Bounds on ground-state correlations in the Hubbard model with exchange on the kagome lattice at n = 1

Spin-½ electrons move on an infinite two-dimensional lattice with sites A, B and C in each cell. Each cell's bonds, with the far end's cell offset in brackets, are A–B, A–C, B–C, B–A(1,0), C–A(0,1), B–C(1,−1). Each site has four bonds.

  H = Σ_bonds [−t T_ij + J S_i·S_j] + Σ_sites U d_i,

with T_ij = Σ_σ (c†_iσ c_jσ + h.c.), n_i = n_i↑ + n_i↓, d_i = n_i↑ n_i↓ and S_i the spin at i. Here t = 1, J = −1 and U = 2. There is n = 1 electron per site, and e is the ground-state energy per site. What can be proved about ⟨d(A00)⟩ and ⟨T(A00,B00)⟩ and about other local means, in any ground state averaged over the translations and point symmetries of H? Sites are named by position, so B10 is site B of cell (1,0).

Bounds and proved ranges are rounded outwards (lower ends down, upper ends up), and a tiny safety margin can shift even round values. Percentages and ratios come from the printed numbers.

Averaging also over spin rotations changes none of the means bounded here. The state's expectation values (moments) have the given density, and obey four more kinds of constraint. Minimizing and maximizing a mean over all symmetric moments that do so is a semidefinite program, whose dual certifies the range.

Positivity: ⟨O†O⟩ ≥ 0 for every O on one bond, and for all linear combinations of the following. Operators are taken from windows: those of radius 0 to 3, counted in bonds, around the sites A00 B00 C00 A01 hold 4, 11, 24 and 41 sites. The largest supplies c_i; b_i. That of radius 0 supplies S_i; {n_i, n_i²}; c_i c_i; c†_i c_j; c_i c_j; ñ_i c_j; S_i c_j; c†_i c_j c_j; S_i S_j; S_i c_l. Here a pair i, j is a bond; l is two bonds from i; ñ_i = n_i − 1; b_iσ = (2n_i,−σ − 1)c_iσ. Adjoints and all spin components are included. Positivity is also imposed for all O on the sites A00 B00 C00, A01 B01 C10 and A00 B00 A10. These involve 760 moments and give e ≥ −1.215.

Energy: a ground state lies below every trial state. Uncorrelated sites, filled at random so as to minimize just the on-site terms, have energy 0. A Hartree–Fock state with no appreciable local spins and about equal densities on all sites gives e ≤ −1.088. Separate strips holding 8/9 of the bonds, in matrix-product states of bond dimension 50, give e ≤ −0.944. So the moments' energy is held below −1.088.

Stationarity: ⟨[H, O]⟩ = 0 for every number-conserving O. A search among O of low degree gave four independent equations with no new moments.

Stability: the state is a ground state of H − μN for some chemical potential μ, so ⟨O†[H − μN, O]⟩ ≥ 0. This is imposed for linear combinations of one-site operators from the window of radius 0. Since μ is unknown, they have to conserve N. For Hermitian O it is the sum rule ⟨[O, [H, O]]⟩ ≥ 0, and with X_ij = Σ_σ (c†_iσ c_jσ + h.c.) n_i,−σ:
  O = n(A00) gives 4⟨T(A00,B00)⟩ ≥ 0;
  O = d(A00) gives 4⟨X(A00,B00)⟩ ≥ 0;
  O = Sᶻ(A00) gives ⟨T(A00,B00)⟩ + (8/3)⟨S(A00)·S(B00)⟩ ≥ 0.

The table has the proved ranges as constraints are added, and then as some are weakened again.
constraints | ⟨d(A00)⟩ | ⟨T(A00,B00)⟩ | seconds
single bonds and energy | 0.045 to 0.462 | 0.518 to 2.000 | <0.1
positivity and energy | 0.124 to 0.282 | 0.640 to 0.874 | 4
+ stationarity | 0.141 to 0.268 | 0.642 to 0.874 | 5
+ stability | 0.141 to 0.268 | 0.642 to 0.874 | 5
no energy ceiling | 0.000 to 0.501 | −0.001 to 0.874 | 3
no energy ceiling and no stability | 0.000 to 0.501 | −0.874 to 0.874 | 4
For ⟨d(A00)⟩, stationarity narrows the range by 20%. With no ceiling it is 3.9 times as wide. For ⟨T(A00,B00)⟩, stationarity narrows the range hardly at all. With no ceiling it is 3.8 times as wide, and there stability cuts 50% of the range.

With all constraints, and P_ij = c†_i↑ c†_i↓ c_j↓ c_j↑ + h.c., the proved ranges are these, beside uncertified values.
mean | bonds apart | proved range | best trial state
⟨d(A00)⟩ | 0 | 0.141 to 0.268 | 0.250
⟨T(A00,B00)⟩ | 1 | 0.642 to 0.874 | 0.864
⟨T(B00,A01)⟩ | 2 | −0.353 to 0.209 | −0.156
⟨T(A00,A01)⟩ | 2 | −0.442 to 0.193 | −0.309
⟨S(A00)·S(B00)⟩ | 1 | −0.115 to 0.050 | −0.070
⟨S(B00)·S(A01)⟩ | 2 | −0.308 to 0.134 | −0.002
⟨n(A00) n(B00)⟩ | 1 | 0.807 to 1.053 | 0.907
⟨n(B00) n(A01)⟩ | 2 | 0.654 to 1.341 | 0.997
⟨n(A00) n(A01)⟩ | 2 | 0.649 to 1.324 | 0.988
⟨P(A00,B00)⟩ | 1 | −0.014 to 0.186 | 0.093

The sign of the spin correlation is left open for ⟨S(A00)·S(B00)⟩ and ⟨S(B00)·S(A01)⟩. The energy itself is known to 12% of the 1.088 gained over the uncorrelated sites: −1.215 ≤ e ≤ −1.088.